Bounds on the barrier to linearity of HBF

HBF lies in the yz plane, with z pointing from B to F and H on the +y side. The geometries, and the symmetries whose lowest states are wanted, are (each labelled in its own group):
∠HBF | B–H | B–F | state | configuration
121° | 1.22 Å | 1.30 Å | ²A′ in Cs | 3a′² 4a′² 5a′² 1a″² 6a′² 7a′¹
150° | 1.20 Å | 1.30 Å | ²A′ in Cs | 3a′² 4a′² 5a′² 1a″² 6a′² 7a′¹
180° | 1.18 Å | 1.31 Å | ²B₁ in C₂v | 3σ² 4σ² 1π⁴ 5σ² 2π¹

At each geometry Ĥ is the Coulomb Hamiltonian of 11 electrons (4 more are frozen) in 9 orbitals: the highest occupied orbitals of restricted Hartree–Fock in cc-pVTZ, and the virtual combinations that complete the STO-3G space by largest overlap. Its rounded integrals define a finite-basis problem, not the continuum one. Bound the energy differences, in mEh, from k Lanczos steps on each Hartree–Fock (HF) determinant. Bounds are rounded outwards. Widths are taken from the printed bounds; other table entries, intermediate steps and diagnostics use unrounded values.

As exceptions, Ritz differences, bounds on differences and percentages based on them come from bounds that are already rounded. The percentage after “at least” is rounded down.

Count each spectrum from its own HF energy (−124.731 Eh at 121°), so that the first Lanczos element is a₁ = 0. Later diagonal elements are a_k, and off-diagonal ones b_k. β is the second level rounded down, proved by an untimed Cholesky factorization of the whole matrix with its lowest state lifted. Percentages are the largest uncertified weights of excitations.
∠HBF | HF energy | states | second level | β | largest part of b₁² | b₁ | a₂ | b₂
121° | 0 | 3080 | 86% 6a′ → 7a′ | 286 | 8.3% 4a′ 1a″ → 2a″ 8a′ | 295.53 | 2292.84 | 1062.35
150° | 19.47005 | 3080 | 76% 7a′ → 8a′ | 297 | 7.4% 6a′² → 8a′² | 297.83 | 2293.47 | 1067.38
180° | 55.78054 | 1512 | 91% 1π → 2π | 407 | 10% 4σ 1π → 2π 6σ | 300.23 | 2221.55 | 1048.42

The lowest Ritz value U is an upper bound, and Temple's U − σ²/(β − U) a lower one. Lehmann's, the best from the same moments, is the lowest level after adding the diagonal element that makes β an eigenvalue. Take k = 2. At 121°, U = 2292.84/2 − √(2292.84²/4 + 295.53²) ≈ −37.48, with the residual σ = 1062.35×37.48/√(295.53² + 37.48²) = 133.66, so Temple gives −37.48 − 133.66²/323.48 ≈ −92.8. Lehmann's extra element is 286 + 1062.35²/(2292.84 − 286 + 295.53²/286) = 774.1, which gives −82.6. At 180°, U = 2221.55/2 − √(2221.55²/4 + 300.23²) ≈ −39.86, with the residual σ = 1048.42×39.86/√(300.23² + 39.86²) = 137.98, so Temple gives −39.86 − 137.98²/446.86 ≈ −82.5. Lehmann's extra element is 407 + 1048.42²/(2221.55 − 407 + 300.23²/407) = 946.9, which gives −74.0.

To enclose the difference between 180° and 121° (uncertified, 51.64), start from that of the HF energies, add a bound on the first one's correlation energy, and subtract the opposite bound on the second's. The correlation energies shown use Lehmann's bound:
k | ms | correlation, 121° | correlation, 180° | Ritz difference (no bound) | Temple | Lehmann | width/difference
1 | 10 | [−305.4, 0] | [−221.5, 0] | 55.8 | [−165.8, 361.2] | [−165.8, 361.2] | 10
2 | 18 | [−82.6, −37.4] | [−74.0, −39.8] | 53.4 | [10.6, 108.8] | [19.1, 98.6] | 1.5
3 | 25 | [−55.8, −42.9] | [−56.1, −46.4] | 52.28 | [37.2, 71.4] | [42.5, 65.2] | 0.44
4 | 31 | [−49.4, −44.4] | [−52.2, −48.3] | 51.88 | [44.3, 60.6] | [47.9, 56.9] | 0.17
6 | 41 | [−46.8, −45.5] | [−50.61, −49.72] | 51.56 | [48.80, 55.07] | [50.67, 52.87] | 0.043
8 | 51 | [−46.25, −45.87] | [−50.31, −50.05] | 51.60 | [50.77, 52.82] | [51.34, 51.99] | 0.013
10 | 61 | [−46.11, −45.98] | [−50.196, −50.136] | 51.62 | [51.462, 51.995] | [51.564, 51.755] | 0.0037
12 | 71 | [−46.050, −46.015] | [−50.172, −50.157] | 51.64 | [51.596, 51.743] | [51.623, 51.674] | 0.00099

Against the uncertified −46.03 and −50.17, the printed upper bounds at k = 4 are off by 1.63 and 1.87, which cancel to 0.24 in their difference. In the enclosure they add, along with Lehmann's 3.37 and 2.03, to 8.9 before its own rounding. The first row to prove that 180° lies above 121° is k = 2. Correlation within this space lowers the difference by at least 7.3%.

∠HBF | largest weights (uncertified) | correlation, k = 12 | above 121° | kJ/mol | CCSD(T), kJ/mol
121° | 97% ROHF | [−46.050, −46.015] | 0 | 0 | 0
150° | 97% ROHF | [−46.723, −46.692] | [18.762, 18.829] | [49.25, 49.44] | 46.9
180° | 96% ROHF | [−50.172, −50.157] | [51.623, 51.674] | [135.53, 135.68] | 124.4

No other symmetry of the same spin in this space falls below these bounds. So in this model any path from 121° through the 180° geometry climbs at least 135.53 kJ/mol; other paths are not bounded. The last column, uncertified, correlates the valence electrons in all of cc-pVTZ. It puts 180° 8.3% below the middle of its interval, an effect of the small space that the bounds do not cover.